38 particles with the Coulomb repulsion 1/r in a periodic 3D cell

38 identical classical particles lie in a periodic cell of volume 38, which is the primitive cell of an fcc lattice. They and their images interact by v(r) = 1/r, in a uniform neutralizing background. Enclose e₀, the least value of the energy per particle e.

Bounds are rounded outwards (lower ones down, upper ones up) after allowing for numerical error, which can move even a round value. Gaps come from the printed bounds.

The edges are 3.774, 3.774, 3.774, and the wave exp(2πik·x) with indices (n₁ n₂ n₃) has k² = q/28.481, where q = 3n₁² + 3n₂² + 3n₃² − 2n₁n₂ − 2n₁n₃ − 2n₂n₃. Take Ewald's split v = s + w with s = erfc(√π r)/r, and let a hat denote the Fourier transform. Then e = b + ½ Σ s(r) + ½ Σ m ŵ(k). The first sum is over a particle's partners and images, averaged over particles, and the second over k ≠ 0, with m = |Σ exp(2πik·x)|²/1444. The constant is b = [−ŝ(0) − w(0)]/2 = −1.5. Both sums are nonnegative, so e₀ ≥ −1.5001.

A Bravais lattice fits if its reciprocal basis has integer indices with determinant ±38. The best found are:
basis | q | first three r (partners) | ½ Σ s | ½ Σ m ŵ | e, at most
(2 2 4) (1 2 −2) (1 −3 −1) | 32, 35, 35 | 1.032 (2), 1.074 (2), 1.141 (2) | 0.02789 | 0.03066 | −1.44145
(2 3 0) (2 −1 −2) (3 3 4) | 27, 35, 36 | 1.032 (2), 1.037 (2), 1.119 (2) | 0.0298 | 0.0342 | −1.4360
(2 3 0) (1 −1 −3) (3 −1 1) | 27, 35, 35 | 1.008 (2), 1.074 (2), 1.106 (2) | 0.03031 | 0.03462 | −1.4350
(0 3 2) (1 −2 2) (4 2 2) | 27, 35, 32 | 0.978 (2), 1.032 (2), 1.141 (2) | 0.0333 | 0.0373 | −1.4294
The best of 148 numerical descents is lower by 0.00022. A particle's nearest partners average 2.74 at 1.03–1.07, 7.16 at 1.08–1.18, 1.26 at 1.20–1.21, 0.21 at 1.24, 0.42 at 1.26–1.27 and 0.21 at 1.31, and its verified energy gives e₀ ≤ −1.44167.

Following Delsarte and Yudin, move a function g(x) = Σ g_k cos(2πk·x)/38 from the first sum to the second. Both stay nonnegative if g lies below s summed over images and g_k ≥ −ŵ(k), and the bound rises by [g₀ − g(0)]/2. Linear programs find g, and Taylor bounds on boxes prove the inequality. Gaps are relative to the 0.0583 between b and the upper bound. Unused waves have g_k = 0, so their ½ Σ m ŵ is dropped, which is listed for the best trial on the same scale. The relaxed (dual) optimum can give an unused wave an impossible m ≤ −0.002, and the first with k² < 5.5 is named.
q up to | waves | lower bound | gap | dropped | violated | seconds
8 | 26 | −1.4977 | 96% | 53% | m(2 2 1) = −0.10 | 0.1
20 | 112 | −1.4790 | 64% | 52% | m(3 3 2) = −0.18 | 0.4
32 | 180 | −1.4757 | 58% | 41% | m(3 3 0) = −0.037 | 0.5
68 | 608 | −1.44758 | 10% | under 0.1% | m(5 5 2) = −0.12 | 1.3
104 | 1138 | −1.44718 | 9.5% | under 0.1% | m(7 6 3) = −0.0065 | 8.8
139 | 1758 | −1.44715 | 9.4% | under 0.1% | m(6 6 0) = −0.10 | 9.6
So −1.44715 ≤ e₀ ≤ −1.44167.

Some waves of the best certificate, with m averaged over those related by symmetry (uncertified; 0 means zero within the solvers' tolerance):
indices | number | q | k | ŵ | ŵ + g_k | m, relaxed | m, trial
(1 1 1) | 8 | 3 | 0.325 | 2.17 | 2.20 | 0 | 4×10⁻⁸
(1 1 0) | 6 | 4 | 0.375 | 1.46 | 1.48 | 0 | 3×10⁻⁹
(2 1 1) | 12 | 8 | 0.530 | 0.469 | 0.467 | 0 | 2×10⁻⁶
(2 2 1) | 24 | 11 | 0.621 | 0.245 | 0.235 | 0 | 2×10⁻⁵
(2 2 2) | 8 | 12 | 0.649 | 0.201 | 0.188 | 0 | 1×10⁻⁵
(2 2 0) | 6 | 16 | 0.750 | 0.0970 | 0.0816 | 0 | 1×10⁻⁸
(3 2 2) | 24 | 19 | 0.817 | 0.0587 | 0.0428 | 0 | 0.00032
(3 2 1) | 24 | 20 | 0.838 | 0.0499 | 0.0346 | 0 | 5×10⁻⁵
(3 3 2) | 24 | 24 | 0.918 | 0.0268 | 0.0135 | 0 | 0.0013
(3 3 1) | 24 | 27 | 0.974 | 0.0171 | 0.00603 | 0 | 6×10⁻⁶
(3 3 3) | 8 | 27 | 0.974 | 0.0171 | 0.00603 | 0 | 3×10⁻⁹
(4 2 2) | 12 | 32 | 1.060 | 0.00830 | 0.00085 | 0 | 0.12
(4 3 2) | 48 | 35 | 1.109 | 0.00545 | 0 | 0.071 | 0.13
(3 3 0) | 6 | 36 | 1.124 | 0.00475 | 0 | 0.074 | 0.0080
(4 3 3) | 24 | 36 | 1.124 | 0.00475 | 0 | 0.20 | 0.079
(4 3 1) | 24 | 40 | 1.185 | 0.00275 | 0 | 0.17 | 0.013
(4 4 3) | 24 | 43 | 1.229 | 0.00184 | 0 | 0.019 | 1×10⁻⁶
(4 4 2) | 24 | 44 | 1.243 | 0.00161 | 0 | 0.020 | 0.010
(4 4 4) | 8 | 48 | 1.298 | 0.000948 | 0.00031 | 0 | 2×10⁻⁵
Over all waves, and from unrounded values, the trial's ½ Σ (ŵ + g_k) m is 44% of the gap, with 11% from (4 2 2), and its pairs' s − g is the rest.

The infinite bcc crystal has e = −1.44423. That lies within the enclosure, so no frustration is proved.